Ground state of 6 logarithmic charges on the interval (−2, 3) beside 3 fixed charges

6 classical unit charges move on the interval (−2, 3), with the pair energy −ln|x − x′|. Each also has the energy U(x) = −3 ln|x + 2| − ln|x| − (1/2) ln|x − 3|, from a charge 3 fixed at −2, a charge 1 fixed at 0 and a charge 1/2 fixed at 3. Find the lowest energy E₀, and how many charges lie on each side of 0.

Bounds, including the cost of any other n, are rounded outwards (lower ones down, upper ones up). Gaps come from the printed bounds.

With the order fixed, and the number n of charges left of 0, every term is convex, so the energy lies above its tangent plane and a stationary point is that sector's minimum. Following Stieltjes, let y = Π(x − x_i). The force on x_i from the other mobile charges is y″/(2y′), and must equal U′ = −3/(x + 2) − 1/x − (1/2)/(x − 3). So (x³ − x² − 6x)y″ + (9x² − 18x − 12)y′ vanishes at all 6 zeros of y, and is a multiple of y. The leading power fixes the factor as 84x + λ, with λ still free.

Moving 84xy to the left leaves a tridiagonal eigenvalue problem for λ:
1 ↦ −84x
x ↦ −75x² − 18x − 12
x² ↦ −64x³ − 38x² − 36x
x³ ↦ −51x⁴ − 60x³ − 72x²
x⁴ ↦ −36x⁵ − 84x⁴ − 120x³
x⁵ ↦ −19x⁶ − 110x⁵ − 180x⁴
x⁶ ↦ −138x⁶ − 252x⁵
The leading minors of λ minus this matrix, by the three-term recursion, are
λ
λ² + 18λ − 1008
λ³ + 56λ² − 3024λ − 38304
λ⁴ + 116λ³ − 4272λ² − 302688λ + 2346624
λ⁵ + 200λ⁴ − 648λ³ − 1004256λ² − 4572288λ + 431536896
λ⁶ + 310λ⁵ + 14872λ⁴ − 1827216λ³ − 87357888λ² + 1890003456λ + 32262935040
λ⁷ + 448λ⁶ + 52864λ⁵ − 732480λ⁴ − 336411072λ³ − 5357007360λ² + 314975526912λ + 2386086377472

The last has 7 real roots. Each gives a y with a different n, as isolating its zeros in interval arithmetic shows, so every sector is covered. Σx and E use the unrounded zeros.
λ | Σx | zeros | n | E, at least
−227.769 | −4.725 | −1.602, −1.265, −0.91, −0.572, −0.288, −0.089 | 6 | 5.8093
−159.528 | −1.133 | −1.532, −1.142, −0.744, −0.386, −0.122, 2.793 | 5 | −8.3367
−99.795 | 2.011 | −1.445, −0.99, −0.542, −0.18, 2.297, 2.869 | 4 | −18.0575
−48.905 | 4.689 | −1.335, −0.796, −0.295, 1.734, 2.48, 2.9 | 3 | −24.0911
−7.092 | 6.89 | −1.196, −0.541, 1.17, 1.972, 2.568, 2.916 | 2 | −27.0386
28.485 | 8.762 | −0.997, 0.676, 1.431, 2.105, 2.621, 2.927 | 1 | −27.388964
66.603 | 10.769 | 0.366, 0.971, 1.621, 2.21, 2.665, 2.935 | 0 | −25.1646
Each sector attains its E, so −27.388964 ≤ E₀ ≤ −27.388963, with n = 1. Any other n costs at least 0.35 more. For n = 1, y ≈ x⁶ − 8.762x⁵ + 26.71x⁴ − 27.98x³ − 11.39x² + 36.96x − 15.57.

Cluster bounds, for comparison. Averaging over all subsets of m charges, E is 30/(m(m − 1)) times the mean energy of a subset in the weaker field tU, with t = (m − 1)/5. The same equation gives a subset's minimum. The last column is the gap per pair, relative to the unit coupling.
m | t | best positions | minimum | factor | lower bound | gap
2 | 1/5 | −0.868, 2.788 | −2.46734 | 15 | −37.011 | 64%
3 | 2/5 | −0.937, 1.638, 2.864 | −6.53524 | 5 | −32.677 | 35%
4 | 3/5 | −0.97, 1.105, 2.232, 2.896 | −12.09598 | 5/2 | −30.240 | 19%
5 | 4/5 | −0.987, 0.833, 1.754, 2.487, 2.915 | −19.06267 | 3/2 | −28.595 | 8.0%